Bounds on the magnetization curve of the spin-1 Heisenberg antiferromagnet on a partly bond-decorated ruby lattice, J = (1, 3/4)

Spins 1 sit on the infinite ruby lattice with an extra site on each bond of one kind. Its 2D cell has twelve sites (A1 to A6, B1 to B6), and B2(1,0) is B2 shifted by (1,0) cells. Each cell's 18 bonds form two symmetry classes:
class 1, J₁ = 1: A1–A3, A1–A5, A2–A4, A2–A6, A3–A5, A4–A6 (original bonds, making triangles)
class 2, J₂ = 3/4: A1–B1, A1–B4, A2–B1, A2–B2, A3–B2(1,0), A3–B6, A4–B3, A4–B4(0,−1), A5–B3(1,0), A5–B5, A6–B5, A6–B6(0,−1) (making dodecagons)
H = Σ J Sᵢ·Sⱼ − h Σ Sᶻᵢ counts each bond once, with ħ = 1. Bound the ground-state energy per site e at every h ≥ 0, and the field h* at which all spins become polarized.

Decimal bounds and ranges are rounded outwards (lower ends down, upper ends up). Gaps come from the rounded bounds.

Let c₁, c₂ be the mean of ⟨S·S⟩ over each class, and m that of ⟨Sᶻ⟩, which by site letter is m = (1/2)m(A) + (1/2)m(B). Then e = (1/2)c₁ + (3/4)c₂ − hm. A piece with total spin T has Tᶻ ≤ T, so any rising line under its levels, plotted against T, is an operator inequality in Tᶻ. Averaged over the piece's symmetry copies, it holds for these means in any state. S₁, S₂, … are a piece's spins as listed, and a sum of spins shares its letter with its quantum number.

The bond A1–A3 has levels −2, −1, 1 at T = 0, 1, 2, so c₁ ≥ max[−2, 2m(A) − 2, 4m(A) − 3].
The bond A1–B1 likewise gives c₂ ≥ max[−2, m(A) + m(B) − 2, 2m(A) + 2m(B) − 3].
(a) On the triangle {A1, A3, A5}, T = S₁+S₂+S₃ gives S₁·S₂ + S₁·S₃ + S₂·S₃ = (1/2)T(T+1) − 3. Its lowest level for each T is −3, −2, 0, 3 at T = 0, 1, 2, 3, and Tᶻ averages to 3m(A). So
  3c₁ ≥ max[−3, 3m(A) − 3, 6m(A) − 4, 9m(A) − 6].
(b) On the two-arm star {A1, B1, B4}, K = S₂+S₃ and T = S₁+K give S₁·K = (1/2)T(T+1) − (1/2)K(K+1) − 1. Its lowest level for each T is −2, −3, −1, 2 at T = 0, 1, 2, 3, and Tᶻ averages to m(A) + 2m(B). So
  2c₂ ≥ max[−3, 2m(A) + 4m(B) − 5, 3m(A) + 6m(B) − 7].
(c) On the 5-site piece {A1, B1, B4, A3, A5}, K = S₄+S₅, L = S₂+S₃+K and T = S₁+L give 2S₁·L + S₄·S₅ = T(T+1) − L(L+1) + (1/2)K(K+1) − 4. Its lowest level for each T is −6, −8, −9, −9, −1, 9 at T = 0, 1, 2, 3, 4, 5, and Tᶻ averages to 3m(A) + 2m(B). So
  5c₁ + 4c₂ ≥ max[−9, 24m(A) + 16m(B) − 33, 30m(A) + 20m(B) − 41].

Minimizing e under these, with c₁ ≤ 1, c₂ ≤ 1, |m(A)| ≤ 1 and |m(B)| ≤ 1, gives a broken line:
h | optimal c₁, c₂ | optimal m(A), m(B) | e ≥
0 to 7/10 | −3/5, −3/2 | 11/30, 2/15 | −57/40 − (1/4)h
7/10 to 5/2 | −7/9, −23/18 | 2/9, 1/2 | −97/72 − (13/36)h
5/2 to 3 | −2/3, −7/6 | 1/3, 1/2 | −29/24 − (5/12)h
3 to 4 | −2/3, −1/2 | 1/3, 5/6 | −17/24 − (7/12)h
4 to 13/3 | −1/3, −1/2 | 1/2, 3/4 | −13/24 − (5/8)h
13/3 to 9/2 | 0, 0 | 2/3, 5/6 | −(3/4)h
9/2 to 21/4 | 0, 1/2 | 2/3, 1 | 3/8 − (5/6)h
above 21/4 | 1, 1 | 1, 1 | 5/4 − h
As e is concave in h, and its slope is at least −1, only the corners need proof, each by a positive combination of the inequalities. For example:
  h = 0: e = (7/20)c₂ + (1/10)(5c₁ + 4c₂) ≥ −21/40 − 9/10 = −57/40
  h = 4: e = (1/2)(c₁ − 2m(A)) + (1/4)(c₂ − m(A) − 2m(B)) + (1/4)(2c₂ − 3m(A) − 6m(B)) ≥ −2/3 − 5/8 − 7/4 = −73/24
  h = 21/4: e = (3/8)(−m(B)) + (1/2)(c₁ − 3m(A)) + (3/8)(2c₂ − 3m(A) − 6m(B)) ≥ −3/8 − 1 − 21/8 = −4

Trial states give upper bounds. In the cone state the spins have azimuth 0° at A1, 0° at A2, 120° at A3, 120° at A4, 240° at A5, 240° at A6, 180° at B1, 180° at B2, 300° at B3, 180° at B4, 60° at B5, 300° at B6, advancing by 120° and 240° per cell along the axes, and one polar angle θ. So e ≤ −sin²θ + (5/4) cos²θ − h cos θ, which is least at cos θ = (2/9)h, up to 1.
State 1 has each class-1 triangle at its lowest level with T = Tᶻ = 0, and the other spins up: c₁ = −1, c₂ = 0 and m = 1/2, so e ≤ −1/2 − (1/2)h.
State 2 has each class-1 triangle at its lowest level with T = Tᶻ = 1, shared equally by its sites, and the other spins up: c₁ = −2/3, c₂ = 1/3 and m = 2/3, so e ≤ −1/12 − (2/3)h.
State 3 has each class-1 triangle at its lowest level with T = Tᶻ = 2, shared equally by its sites, and the other spins up: c₁ = 0, c₂ = 2/3 and m = 5/6, so e ≤ 1/2 − (5/6)h.
State 4 has all spins up: c₁ = 1, c₂ = 1 and m = 1, so e ≤ 5/4 − h.

The pieces are added one at a time below. Gaps are relative to 1.000, the size of the trial energy at h = 0. The last column is what the inequalities allow once e is at most the trial energy, before that is rounded.
h | e ≥ from bonds | with (a) | with (b) | with (c) | e ≤ | gap | m over its saturated value
0 | −2.500 | −2.000 | −1.625 | −1.425 | −1.000 (cone) | 43% | ≤ 0.49
1 | −2.500 | −2.000 | −1.875 | −1.709 | −1.111 (cone) | 60% | ≤ 0.65
2 | −2.750 | −2.250 | −2.125 | −2.070 | −1.500 (state 1) | 57% | 0.03 to 0.75
3 | −3.250 | −2.750 | −2.459 | −2.459 | −2.083 (state 2) | 38% | 0.21 to 0.86
4 | −3.750 | −3.250 | −3.042 | −3.042 | −2.833 (state 3) | 21% | 0.38 to 0.94
5 | −4.250 | −3.917 | −3.792 | −3.792 | −3.750 (state 4) | 4.2% | 0.75 to 1.00

Above h = 21/4 the lower bound equals the polarized state's energy, so h* ≤ 21/4. The cone is lower than that state up to h = 9/2. Small tilts εu, with u = 9, 5, −5, 5, −5, −9, −3, −2, −2, −3, 3, 3 on A1, A2, A3, A4, A5, A6, B1, B2, B3, B4, B5, B6 and reversed with each step along the first axis, do better. As Σ(uᵢ − uⱼ)² is 784 and 1028 by class, they change a cell's energy by ε²/2 times hΣSᵢuᵢ² − ΣJSᵢSⱼ(uᵢ − uⱼ)² = 306h − 1555, which is negative for h < 1555/306. So 5.081 ≤ h* ≤ 5.250.